Sobolev-type inequalities for a quartic-plus-sextic potential on the line

(a) A particle on the line has H = −d²/dx² + V with V = x⁶ + x⁴/2 (ħ²/2m = 1). E₀ is its lowest energy. Bound E₀ from below by integrals over the classically allowed region.
(b) E₀ is its lowest energy among odd states. The rest is as in (a).

Bounds are rounded outwards (lower ones down, upper ones up), and integrals are rounded up. Gaps and percentages come from the rounded numbers as printed.

(a) The ground state has no node, so work among even states. By symmetry all formulas are written for x > 0.

On the line, a well −v binds with energy at most κ², where κ^(2p − 1) = Cₚ∫vᵖ, C₁ = 1/2, C₂ = 3/16 and C₃ = 5/36 (Keller's sharp form of Sobolev's inequality). V increases, so with μ = V(R) it is at least μ − v, where v = μ − V on |x| < R and 0 elsewhere.

With x = Rs, μ − V = a(1 − s⁶) + b(1 − s⁴), where a = R⁶ and b = R⁴/2. With Iₚ = ∫vᵖ over (0, R), E₀ ≥ μ − (2CₚIₚ)^(2/(2p − 1)).

I₁ = R(6a/7 + 4b/5) = 6R⁷/7 + 2R⁵/5. At R = 0.9, with each term rounded up, that is at most 0.41 + 0.2362 = 0.6462, so E₀ ≥ 0.9⁶ + (1/2)·0.9⁴ − (0.6462)² > 0.441.

I₂ = R(72a²/91 + 576ab/385 + 32b²/45) = 72R¹³/91 + 288R¹¹/385 + 8R⁹/45. At R = 1.1, with each term rounded up, that is at most 2.732 + 2.135 + 0.42 = 5.287, so E₀ ≥ 1.1⁶ + (1/2)·1.1⁴ − ((3/8)·5.287)^(2/3) > 0.925.

I₃ = R(1296a³/1729 + 182304a²b/85085 + 2368ab²/1155 + 128b³/195) = 1296R¹⁹/1729 + 91152R¹⁷/85085 + 592R¹⁵/1155 + 16R¹³/195. At R = 1.2, with each term rounded up, that is at most 23.95 + 23.77 + 7.9 + 0.88 = 56.5, so E₀ ≥ 1.2⁶ + (1/2)·1.2⁴ − ((5/18)·56.5)^(2/5) > 1.014.

Upper bound. The mean energy of any trial state is at least E₀. The state ψ = e^(−ax²/2) has ⟨xⁿ⁺²⟩/⟨xⁿ⟩ = (n + 1)/(2a), and kinetic energy a/2. So ⟨H⟩ = a/2 + 15/(8a³) + 3/(8a²), which has a minimum near a = 1.94, and a = 2 gives E₀ ≤ 1 + 15/64 + 3/32 = 85/64 < 1.329.

A more flexible state does better. Take ψ = (1 + x²)φ with φ = e^(−3x²/2), so that ψ′/φ = −3x³ − x. Averaging over the normalized φ², ⟨xⁿ⁺²⟩/⟨xⁿ⟩ = (n + 1)/6, so ⟨x²⟩ = 1/6, ⟨x⁴⟩ = 1/12, ⟨x⁶⟩ = 5/72, ⟨x⁸⟩ = 35/432 and ⟨x¹⁰⟩ = 35/288. Then
  norm = ⟨x⁴ + 2x² + 1⟩ = 1/12 + 1/3 + 1 = 17/12
  kinetic = ⟨9x⁶ + 6x⁴ + x²⟩ = 5/8 + 1/2 + 1/6 = 31/24
  potential = ⟨x¹⁰ + 5x⁸/2 + 2x⁶ + x⁴/2⟩ = 35/288 + 175/864 + 5/36 + 1/24 = 109/216
and E₀ ≤ (31/24 + 109/216)/(17/12) = 194/153 < 1.268.

So 1.014 ≤ E₀ ≤ 1.268, a gap of 20% of the zero-point energy. Numerically (uncertified) E₀ ≈ 1.2585. On the same scale the lower bounds 0.441, 0.925 and 1.014 miss it by 65%, 26% and 19%, and the upper bounds 1.329 and 1.268 by 5.6% and 0.75%.

(b) Writing ψ = xf(|x|) makes f a radial function in 3 dimensions, with ∇²f = f″ + 2f′/x and weight x². Below, x stands for |x|.

In the variable ln x, H ≥ μ says that the well x²(μ − V) binds with κ ≤ 1/2. V increases, so for μ = V(R) it is enough that Cₚ∫x^(2p − 1)(μ − V)ᵖ dx over (0, R) is at most (1/2)^(2p − 1).

With x = Rs, μ − V = a(1 − s⁶) + b(1 − s⁴), where a = R⁶ and b = R⁴/2. Let Iₚ = ∫x^(2p − 1)(μ − V)ᵖ over (0, R).

I₁ = R²(3a/8 + b/3) = 3R⁸/8 + R⁶/6. At R = 1.08, with each term rounded up, that is at most 0.6941 + 0.2645 = 0.9586, within the allowed 1, so E₀ ≥ 1.08⁶ + (1/2)·1.08⁴ > 2.26.

I₂ = R⁴(9a²/80 + 27ab/140 + b²/12) = 9R¹⁶/80 + 27R¹⁴/280 + R¹²/48. At R = 1.05, with each term rounded up, that is at most 0.2456 + 0.191 + 0.0375 = 0.4741, within the allowed 2/3, so E₀ ≥ 1.05⁶ + (1/2)·1.05⁴ > 1.94.

I₃ = R⁶(a³/24 + 139a²b/1320 + 5ab²/56 + 8b³/315) = R²⁴/24 + 139R²²/2640 + 5R²⁰/224 + R¹⁸/315. At R = 1, with each term rounded up, that is at most 0.0417 + 0.0527 + 0.0224 + 0.0032 = 0.12, within the allowed 9/40, so E₀ ≥ 1 + 1/2 = 3/2 = 1.5.

Upper bound. The state f = e^(−ax²/2) has ⟨xⁿ⁺²⟩/⟨xⁿ⟩ = (n + 3)/(2a), and kinetic energy 3a/2. So ⟨H⟩ = 3a/2 + 105/(8a³) + 15/(8a²), which has a minimum near a = 2.38, and a = 5/2 gives E₀ ≤ 15/4 + 21/25 + 3/10 = 489/100 = 4.89.

A more flexible state does better. Take f = (1 + 7x²/6)φ with φ = e^(−7x²/4), so that f′/φ = −49x³/12 − 7x/6. Averaging over the normalized φ², ⟨xⁿ⁺²⟩/⟨xⁿ⟩ = (n + 3)/7, so ⟨x²⟩ = 3/7, ⟨x⁴⟩ = 15/49, ⟨x⁶⟩ = 15/49, ⟨x⁸⟩ = 135/343 and ⟨x¹⁰⟩ = 1485/2401. Then
  norm = ⟨49x⁴/36 + 7x²/3 + 1⟩ = 5/12 + 1 + 1 = 29/12
  kinetic = ⟨2401x⁶/144 + 343x⁴/36 + 49x²/36⟩ = 245/48 + 35/12 + 7/12 = 413/48
  potential = ⟨49x¹⁰/36 + 217x⁸/72 + 13x⁶/6 + x⁴/2⟩ = 165/196 + 465/392 + 65/98 + 15/98 = 1115/392
and E₀ ≤ (413/48 + 1115/392)/(29/12) = 26927/5684 < 4.74.

So 2.26 ≤ E₀ ≤ 4.74, a gap of 53% of the height above the bottom of the well. Numerically (uncertified) E₀ ≈ 4.705. On the same scale the lower bounds 2.26, 1.94 and 1.50 miss it by 52%, 59% and 68%, and the upper bounds 4.89 and 4.74 by 3.9% and 0.74%.